A moment hierarchy for spins 5/2 on an icosidodecahedron with capped pentagons

All 42 sites have spin s = 5/2. H = Σ J Sᵢ·Sⱼ over 120 bonds:
J = 1 on the path 1–2–…–42, 1–3, 1–9, 1–23, 1–24, 2–4, 2–5, 2–8, 2–9, 3–16, 3–17, 3–23, 4–6, 4–15, 4–16, 5–7, 5–8, 6–13, 6–14, 6–15, 7–11, 7–12, 7–13, 8–10, 8–11, 9–24, 9–25, 10–25, 10–26, 11–26, 11–27, 12–27, 12–28, 13–28, 13–29, 14–19, 14–29, 15–18, 15–19, 16–18, 17–21, 17–22, 17–23, 18–20, 18–21, 19–29, 19–31, 20–31, 20–32, 21–32, 21–39, 22–38, 22–39, 23–38, 24–37, 24–38, 25–36, 25–37, 26–35, 26–36, 27–34, 27–35, 28–30, 28–34, 29–31, 30–33, 30–34, 31–33, 32–39, 32–40, 33–40, 33–42, 34–42, 35–42, 36–41, 36–42, 37–41, 38–41, 39–41, 40–42
It has 4.8×10³² states and 120 site symmetries. Enclose its ground-state energy E₀.

Bounds are rounded outwards (lower ones down, upper ones up). Gaps and percentages come from the printed bounds.

Luttinger–Tisza. As a matrix, J + diag(μ) ⪰ 0 for μ = 2.19 on {1,5,10,12,14,16,20,22,30,35,37,40} and 2.66 on {2,3,4,6,7,8,9,11,13,15,17,18,19,21,23…29,31,32,33,34,36,38,39,41,42}. Then H + ½Σ μSᵢ² is a sum of squares, and E₀ ≥ −½Σ μ s(s+1) = −½(12×2.19×8.75 + 30×2.66×8.75) ≥ −464.10. With s² instead, unentangled states have ⟨H⟩ ≥ −331.50.

Or split H into solvable pieces and their symmetry images, and add up the minima. S(A) sums the spins on the sites A:
  0.25 S(1,2,3)² ≥ 0.25×(1/2)×(3/2) = 0.1875 [60 images]
  0.25 S(2,3,4)² ≥ 0.25×(1/2)×(3/2) = 0.1875 [20 images]
Pairs in several pieces get their full J: 2×0.5 = 1 on 1–2, 2–3 (and pairs equivalent by symmetry). Subtract the squares' s(s+1) terms, 60×8.75 = 525. So E₀ ≥ 60×0.1875 + 20×0.1875 − 525 = −510.

Matrix-product states of spin 0 keeping 10, 30, 100 and 300 multiplets (640 s) certify E₀ ≤ −317.34, −332.65, −344.03 and −350.69. From below, minimize ⟨H⟩ over moments that obey ⟨O†O⟩ ≥ 0 for O in a growing span of operators, and two commutator conditions that any ground state meets. Quadratics are Sᵢ·Sⱼ, Sᵢ×Sⱼ and the symmetric traceless tensors SᵢᵃSⱼᵇ (also with i = j). Gaps are relative to the best trial energy, −350.69:
  the identity and the 42 spins, which is Luttinger–Tisza with the best μ (16 moments, <0.1 s): E₀ ≥ −462.46, gap 32%
  + quadratics on the 120 bonds (288 moments, 0.5 s): E₀ ≥ −388.72, gap 11%
  + quadratics on 330 pairs within distance 2 (1379 moments, 8 s): E₀ ≥ −384.12, gap 9.5%
  + ⟨[H, Sᵢ·Sⱼ×Sₖ]⟩ = 0 on connected sites (1379 moments, 5 s): no gain at this precision
  + ⟨[O†, [H, O]]⟩ ≥ 0 on bonds (1379 moments, 5 s): no gain at this precision
So −9.146 ≤ E₀/42 ≤ −8.349. Entanglement gains at least −331.5 + 350.69 = 19.19, and the enclosure's width, 33.43, is 174% of that.

The quadratics gain 78.34 in reaching −384.12. That bound falls to −404.64 (26% of the gain lost) without Sᵢ·Sⱼ, falls to −461.77 (99% of the gain lost) without Sᵢ×Sⱼ and barely changes without the tensors.

Uncertified mean ⟨Sᵢ·Sⱼ⟩ in the last relaxation (trial state in brackets), for 546 of the 861 pairs:
  distance 1: −3.29 (−2.97) on 60 pairs like 1–2, −3.11 (−2.88) on 60 pairs like 2–3
  distance 2: 3.70 (3.44) on 60 pairs like 1–4, −1.03 (−1.25) on 30 pairs like 1–5, 2.63 (2.16) on 60 pairs like 2–6, 0.05 (−0.37) on 60 pairs like 2–11
  distance 3: −1.11 (−0.79) on 120 pairs like 1–6
  distance 4: −0.84 (−0.14) on 30 pairs like 1–12
  distance 5: −2.34 (−0.97) on 60 pairs like 1–28
  distance 6: 5.36 (2.07) on 6 pairs like 1–30
The pieces' gap of 45% arises as the trial state's unrounded correlations give 0.25 S(1,2,3)² ≈ 2.2 against 0.1875 and 0.25 S(2,3,4)² ≈ 2.2 against 0.1875.

With ⟨H⟩ at most the trial energy, quadratics and commutators certify that in any ground state ⟨Sᵢ·Sⱼ⟩, averaged over the 60 pairs like 2–3, is in [−3.74, −1.7], out of [−8.75, 6.25]. Likewise S(S+1) ≤ 388.4, so the total spin is at most 19.